A semiclassical series with a proved remainder for a deep well on the line

(a) A particle on the line has H = −d²/dx² + V with V = g²F² and F = 3e^(2x) − 3e^x + 1 − e^(−x) (ħ²/2m = 1). E₀ is its lowest energy. Enclose E₀ for every g > 0.
(b) As in (a), with F = 3e^(2x) − 3e^x + 2 − 2e^(−x).
(c) As in (a), with F = 3e^(2x) − 3e^x + 4 − 4e^(−x).

Bounds are rounded outwards (lower ones down, upper ones up). Percentage gaps come from the rounded numbers as printed.

(a) Put y = e^(−x) > 0, so that y′ = −y.

If exp(−∫W) decays, E₀ lies between the extremes of the local energy U = V + W′ − W². With W = gF + W₁, U = g(F′ − 2FW₁) + A, where A = W₁′ − W₁². F grows while the corrections stay bounded, so the decay is assured.

Here F′ = y − 3/y + 6/y², which is 4 where F = 0. W₁ = −(y² − 3y − 6)/(2(y² + 3)) makes the bracket equal to that everywhere, and A = −(y⁴ − 12y³ − 39y² + 54y + 36)/(4(y² + 3)²). Now
  (y² + 3)²(A + 11/8) = 9y⁴/8 + 3y³ + 18y² − 27y/2 + 27/8 = (27/2)(y − 1/2)² + 9y⁴/8 + 3y³ + 9y²/2 ≥ 0
  (y² + 3)²(3/4 − A) = y⁴ − 3y³ − 21y²/4 + 27y/2 + 63/4 = (y − 3)²(y² + 8y/3 + 7/4) + y³/3 ≥ 0
so 4g − 11/8 ≤ E₀ ≤ 4g + 3/4.

At three couplings, the last bounds on E₀ and their gap as a share of the energy itself are
g | lower | upper | numerical (uncertified) | gap
1 | 2.62 | 4.75 | 3.85 | 55%
4 | 14.62 | 16.75 | 15.54 | 14%
16 | 62.62 | 64.75 | 63.42 | 3.4%

(b) Here F′ = 2y − 3/y + 6/y², which is 5 where F = 0. W₁ = −(2y² − 3y − 6)/(2(2y² + 3)) makes the bracket equal to that everywhere, and A = −(4y⁴ − 24y³ − 87y² + 54y + 36)/(4(2y² + 3)²). Now
  (2y² + 3)²(A + 7/6) = 11y⁴/3 + 6y³ + 143y²/4 − 27y/2 + 3/2 = (243/8)(y − 2/9)² + 11y⁴/3 + 6y³ + 43y²/8 ≥ 0
  (2y² + 3)²(3/4 − A) = 4y⁴ − 6y³ − 51y²/4 + 27y/2 + 63/4 = y(y − 7/4)²(4y + 8) + 3(y − 11/6)² + 17/3 ≥ 0
so 5g − 7/6 ≤ E₀ ≤ 5g + 3/4.

At three couplings, the last bounds on E₀ and their gap as a share of the energy itself are
g | lower | upper | numerical (uncertified) | gap
1 | 3.83 | 5.75 | 5.30 | 36%
4 | 18.83 | 20.75 | 20.22 | 9.5%
16 | 78.83 | 80.75 | 80.19 | 2.4%

(c) Here F′ = 4y − 3/y + 6/y², which is 7 where F = 0. W₁ = −(4y² − 3y − 6)/(2(4y² + 3)) makes the bracket equal to that everywhere, and A = −(16y⁴ − 48y³ − 183y² + 54y + 36)/(4(4y² + 3)²). Now
  (4y² + 3)²(A + 9/8) = 14y⁴ + 12y³ + 291y²/4 − 27y/2 + 9/8 = (81/2)(y − 1/6)² + 14y⁴ + 12y³ + 129y²/4 ≥ 0
  (4y² + 3)²(7/8 − A) = 18y⁴ − 12y³ − 99y²/4 + 27y/2 + 135/8 = (y − 1)²(18y² + 24y + 21/4) + 93/8 ≥ 0
so 7g − 9/8 ≤ E₀ ≤ 7g + 7/8.

At three couplings, the last bounds on E₀ and their gap as a share of the energy itself are
g | lower | upper | numerical (uncertified) | gap
1/2 | 2.37 | 4.38 | 4.06 | 50%
2 | 12.87 | 14.88 | 14.61 | 14%
8 | 54.87 | 56.88 | 56.63 | 3.5%